Tangent bounds for a 3D quantum dot with 7 spin-polarized electrons at coupling 1/2

In the 3D continuum and in oscillator units, 7 spin-polarized electrons have H = Σ (pᵢ² + rᵢ²)/2 + Σ 1/(2rᵢⱼ), with 21 pairs. Bound the lowest energy E.

Final and intermediate bounds are rounded outwards (lower ones down, upper ones up), with their coefficients rounded in the safe direction. Gaps come from the printed bounds.

1. No repulsion. The shells hold 1, 3, 3, with nine quanta in all, so E ≥ 9 + 21/2 = 19.5.

2. One tangent. 1/r is convex in r², so 1/r ≥ 3/(2d) − r²/(2d³) for any d > 0, which leaves a solvable oscillator. The sum of rᵢⱼ² is the particle number times the sum of squared distances from the centre of mass, so only the relative modes soften, to a frequency Ω. Here Ω² = 1 − 3.5/d³ and the constant is 15.75/d. Filling shells, the relative modes give at least 18Ω. At and near the optimized d:
d = 2.3: Ω = √(1 − 3.5/2.3³) ≥ 0.8440 and E ≥ 3/2 + 18·0.8440 + 15.75/2.3 ≥ 23.539
d = 2.6: Ω = √(1 − 3.5/2.6³) ≥ 0.8949 and E ≥ 3/2 + 18·0.8949 + 15.75/2.6 ≥ 23.665
d = 3.2: Ω = √(1 − 3.5/3.2³) ≥ 0.9450 and E ≥ 3/2 + 18·0.9450 + 15.75/3.2 ≥ 23.431

3. Onsager's smearing. Smear each electron over a ball of radius 0.52R, which can only lower the repulsion, and add an opposite ball of charge 7 and radius R at their centre of mass. The field's energy is positive, a ball's own is 0.6Q²/radius, and the big one's potential at a distance s is at least 7(3R² − s²)/(2R³). So Σ 1/rᵢⱼ ≥ C/R − Σ rᵢⱼ²/(2R³), with C = 1.5·7² − 0.3·7²·0.52² − 0.6·7² − 0.6·7/0.52 ≥ 32.04, where step 2 had 31.5.
R = 2.6: Ω = √(1 − 3.5/2.6³) ≥ 0.8949 and E ≥ 3/2 + 18·0.8949 + 16.02/2.6 ≥ 23.769

4. A determinant. Fill the unit oscillator's orbitals, labelled by Cartesian quanta: (0,0,0) (1,0,0) (0,1,0) (0,0,1) (1,1,0) (1,0,1) (0,1,1) for all spins parallel. The pair distribution follows from the form factors ⟨a|e^(ik·r)|b⟩, quoted without e^(−x/2), where x = k²/2. Each mode contributes the Laguerre polynomial Lₙ(y) on the diagonal, and the squared modulus (m!/n!)y^(n−m)[Lₘ^(n−m)(y)]² between m < n quanta, with y half the square of that component of k.
Averaged over directions, the square of the diagonal form factors' sum is 49 − 42x + 11.8x² − 1.2x³ + x⁴/21.
Exchange removes the sum of all squared moduli, 7 + 2.2x² − 2x³/35 + x⁴/21.
Halving the rest, Σ⟨e^(ik·rᵢⱼ)⟩ = (21 − 21x + 4.8x² − 4x³/7)e^(−x). By Fourier transformation, xʲe^(−x) adds to ⟨rˢ⟩ the Gaussian's value times (−s/2)(1 − s/2)…(j − 1 − s/2).
In Σ⟨1/rᵢⱼ⟩ the powers of x count as 1, 1/2, 3/4, 15/8 times √(2/π), which gives (21 − 21/2 + 3.6 − 15/14)·√(2/π) ≤ 10.396.
No particle can lose a quantum, so the centre of mass is in its ground state, and the relative motion has the oscillator energy 9 + 9 = 18, half of it kinetic.

5. The upper bound. Stretching only the relative coordinates by t gives ⟨H⟩ ≤ 3/2 + 9/t² + 9t² + 5.198/t. At t = 1.07, E ≤ 24.523.

Result: 23.769 ≤ E ≤ 24.523. Relative to the trial energy's rise above step 1, 5.023, the gaps are 17.1% (one tangent) and 15.0% (Onsager). The trial state's pairs have an rms distance of 1.07·√(7·18/21) ≈ 2.62 and a mean 1/r of 0.463, where step 2's tangent at d = 2.6 credits them with 0.382.

The smearing and the same determinant at other couplings, with gaps relative to the upper bound's rise above 39/2:
Coupling 0.1: 20.3741 ≤ 3/2 + 18·√(1 − 0.7/2.46³) + 3.204/2.46 ≤ E ≤ 3/2 + 9(1.014² + 1/1.014²) + 1.0396/1.014 ≤ 20.5323, a gap of 15.3%
Coupling 0.3: 22.0915 ≤ 3/2 + 18·√(1 − 2.1/2.5³) + 9.612/2.5 ≤ E ≤ 3/2 + 9(1.04² + 1/1.04²) + 3.1188/1.04 ≤ 22.5543, a gap of 15.2%
Coupling 0.75: 25.819 ≤ 3/2 + 18·√(1 − 5.25/2.64³) + 24.03/2.64 ≤ E ≤ 3/2 + 9(1.1² + 1/1.1²) + 7.797/1.1 ≤ 26.917, a gap of 14.8%
Coupling 1.25: 29.762 ≤ 3/2 + 18·√(1 − 8.75/2.8³) + 40.05/2.8 ≤ E ≤ 3/2 + 9(1.16² + 1/1.16²) + 12.995/1.16 ≤ 31.502, a gap of 14.5%
Coupling 2.5: 38.906 ≤ 3/2 + 18·√(1 − 17.5/3.07³) + 80.1/3.07 ≤ E ≤ 3/2 + 9(1.3² + 1/1.3²) + 25.99/1.3 ≤ 42.028, a gap of 13.9%

Second case. 7 spin-polarized electrons have H = Σ (pᵢ² + rᵢ²)/2 + Σ 4/rᵢⱼ, with 21 pairs.

1. No repulsion. As in the last case.

2. One tangent. Here Ω² = 1 − 28/d³ and the constant is 126/d. Filling shells, the relative modes give at least 18Ω. At and near the optimized d:
d = 3.4: Ω = √(1 − 28/3.4³) ≥ 0.5362 and E ≥ 3/2 + 18·0.5362 + 126/3.4 ≥ 48.21
d = 4.2: Ω = √(1 − 28/4.2³) ≥ 0.7887 and E ≥ 3/2 + 18·0.7887 + 126/4.2 ≥ 45.69

3. Onsager's smearing. Smear each electron over a ball of radius 0.52R, which can only lower the repulsion, and add an opposite ball of charge 7 and radius R at their centre of mass. The field's energy is positive, a ball's own is 0.6Q²/radius, and the big one's potential at a distance s is at least 7(3R² − s²)/(2R³). So Σ 1/rᵢⱼ ≥ C/R − Σ rᵢⱼ²/(2R³), with C = 1.5·7² − 0.3·7²·0.52² − 0.6·7² − 0.6·7/0.52 ≥ 32.04, where step 2 had 31.5.
R = 3.4: Ω = √(1 − 28/3.4³) ≥ 0.5362 and E ≥ 3/2 + 18·0.5362 + 128.16/3.4 ≥ 48.84

4. A determinant. As in the last case.

5. The upper bound. Stretching only the relative coordinates by t gives ⟨H⟩ ≤ 3/2 + 9/t² + 9t² + 41.584/t. At t = 1.44, E ≤ 53.39.

Result: 48.84 ≤ E ≤ 53.39. Relative to the trial energy's rise above step 1, 33.89, the gaps are 15.3% (one tangent) and 13.4% (Onsager). The trial state's pairs have an rms distance of 1.44·√(7·18/21) ≈ 3.53 and a mean 1/r of 0.344, where step 2's tangent at d = 3.4 credits them with 0.283.

The smearing and the same determinant at other couplings, with gaps relative to the upper bound's rise above 39/2:
Coupling 0.8: 26.222 ≤ 3/2 + 18·√(1 − 5.6/2.65³) + 25.632/2.65 ≤ E ≤ 3/2 + 9(1.11² + 1/1.11²) + 8.3168/1.11 ≤ 27.387, a gap of 14.8%
Coupling 2.4: 38.207 ≤ 3/2 + 18·√(1 − 16.8/3.04³) + 76.896/3.04 ≤ E ≤ 3/2 + 9(1.3² + 1/1.3²) + 24.9504/1.3 ≤ 41.229, a gap of 13.9%
Coupling 6: 60.89 ≤ 3/2 + 18·√(1 − 42/3.7³) + 192.24/3.7 ≤ E ≤ 3/2 + 9(1.6² + 1/1.6²) + 62.376/1.6 ≤ 67.05, a gap of 13.0%
Coupling 10: 82.23 ≤ 3/2 + 18·√(1 − 70/4.3³) + 320.4/4.3 ≤ E ≤ 3/2 + 9(1.85² + 1/1.85²) + 103.96/1.85 ≤ 91.13, a gap of 12.4%
Coupling 20: 126.84 ≤ 3/2 + 18·√(1 − 140/5.27³) + 640.8/5.27 ≤ E ≤ 3/2 + 9(2.3² + 1/2.3²) + 207.92/2.3 ≤ 141.22, a gap of 11.8%